The magnetization curve of a spin-½ Heisenberg strip with four sites, one square and one pentagon per cell

Each cell n ∈ ℤ has spins aₙ, bₙ, cₙ and dₙ of length ½ (ħ = 1), and

H = H₀ − h Sᶻ_total, with H₀ = Σₙ [aₙ·cₙ + aₙ·dₙ + aₙ·aₙ₊₁ + bₙ·aₙ₊₁ + cₙ·bₙ₊₁ + dₙ·cₙ₊₁].

Bound M, the ground state's Sᶻ per cell, for h ≥ 0.

Bounds on energies, M and h are rounded outwards (lower ones down, upper ones up). Widths come from the printed bounds.

Let e(h) be the ground-state energy per cell. At h = 2.1, the translates of

K = 0.6 a₁·c₁ + 0.4 a₂·c₂ + a₁·d₁ + a₁·a₂ + b₁·a₂ + c₁·b₂ + d₁·c₂ − 1.1 aᶻ₁ − aᶻ₂ − bᶻ₁ − 1.1 bᶻ₂ − 1.2 cᶻ₁ − 0.9 cᶻ₂ − 2.1 dᶻ₁

add up to H. The lowest sectors of K begin at −3.405 for total Sᶻ = ½ (35 states), −3.6377 for 3/2 (21), −3.6378 for 5/2 (7) and −2.7 for 7/2 (1). So e(2.1) ≥ −3.638.

Below, L ≤ e comes in the same way from clusters of up to ten spins, with the best added operator that cancels between translates. These are separate certificates, which are not printed, and L(2.1) = −3.388 improves on the bound from K. A matrix-product state with ⟨H₀⟩ ≤ ε and magnetization m (both rounded safely) gives e ≤ U = ε − hm, rounded up. Reversing all spins shows that M ≥ 0 for h > 0. A ground state at h is a trial state at h′, so (h′ − h)M ≤ U(h) − L(h′), and the best h′ on each side gives the last column. A cluster certificate proves M = 2 for h > 3.797.

h | ε | m | U | L | proved M
0 | −2.0067 | 0 | −2.0067 | −2.198 | within ±0.43
0.3 | −1.9776 | 0.1702 | −2.0286 | −2.212 | 0 to 0.58
0.6 | −1.8917 | 0.359 | −2.1071 | −2.278 | 0 to 0.72
0.9 | −1.8046 | 0.5 | −2.2546 | −2.392 | 0.07 to 0.84
1.2 | −1.6219 | 0.6666 | −2.4218 | −2.542 | 0.23 to 1.02
1.5 | −1.1792 | 1 | −2.6792 | −2.754 | 0.47 to 1.18
1.8 | −1.1792 | 1 | −2.9792 | −3.032 | 0.75 to 1.37
2.1 | −0.4798 | 1.363 | −3.3421 | −3.388 | 1.03 to 1.58
2.4 | −0.2081 | 1.4847 | −3.7713 | −3.826 | 1.27 to 1.67
2.7 | −0.0201 | 1.5587 | −4.2285 | −4.288 | 1.40 to 1.72
3 | 0.1681 | 1.6247 | −4.706 | −4.773 | 1.46 to 1.77
3.3 | 0.3976 | 1.6975 | −5.2041 | −5.27 | 1.53 to 1.83
3.6 | 0.7479 | 1.7986 | −5.727 | −5.768 | 1.59 to 1.91
3.9 | 1.5 | 2 | −6.3 | −6.3 | 2

The trial states stay at m ≈ 1 (1/2 of saturation) from h = 1.5 to 1.8, but with U − L up to 0.0748 there, M is held only loosely. The trial state at h = 1.5 has, averaged over n, ⟨aᶻₙ⟩ = 0.029, ⟨bᶻₙ⟩ = 0.440, ⟨cᶻₙ⟩ = 0.142, ⟨dᶻₙ⟩ = 0.390, ⟨aₙ·cₙ⟩ = −0.479, ⟨aₙ·dₙ⟩ = −0.192, ⟨aₙ·aₙ₊₁⟩ = −0.221, ⟨bₙ·aₙ₊₁⟩ = −0.117, ⟨cₙ·bₙ₊₁⟩ = −0.046 and ⟨dₙ·cₙ₊₁⟩ = −0.125.

At h = 1.8, the rows 1.5 and 2.1 give (−2.754 + 2.9792)/0.3 ≤ M ≤ (−2.9792 + 3.388)/0.3. That interval depends on the cluster (a run of sites in the order a₁, b₁, c₁, d₁, a₂, …) as follows. The row a₁…c₂ beats the −3.638 of K on the same cluster, because K has only simple weights and no other added operator.

best of up to three clusters of each length, by the sum of both L | L(1.5) | L(2.1) | M(1.8) | width, as a part of saturation | time
a₁…c₂ | −2.952 | −3.576 | 0.09 to 1.99 | 95% | 0.2 s
a₁…d₂ | −2.892 | −3.549 | 0.29 to 1.90 | 81% | 0.4 s
a₁…a₃ | −2.785 | −3.392 | 0.64 to 1.38 | 37% | 1 s
first table (up to 10 spins) | −2.754 | −3.388 | 0.75 to 1.37 | 31% | 8 s

The rounded table can't prove an exactly flat plateau, but it limits how wide one can be. A state of magnetization M has ⟨H₀⟩ ≥ L + hM for every row of the first table. To be a ground state it must lie at or below every trial energy, which is possible only between the fields listed here for chosen values of M.

M | ⟨H₀⟩ ≥ | lowest h | highest h
0 | −2.198 | 0 | (−1.8046 + 2.198)/0.5 ≤ 0.79
1 | −1.232 | (−1.232 + 1.6219)/(1 − 0.6666) ≥ 1.16 | (−0.4798 + 1.232)/(1.363 − 1) ≤ 2.08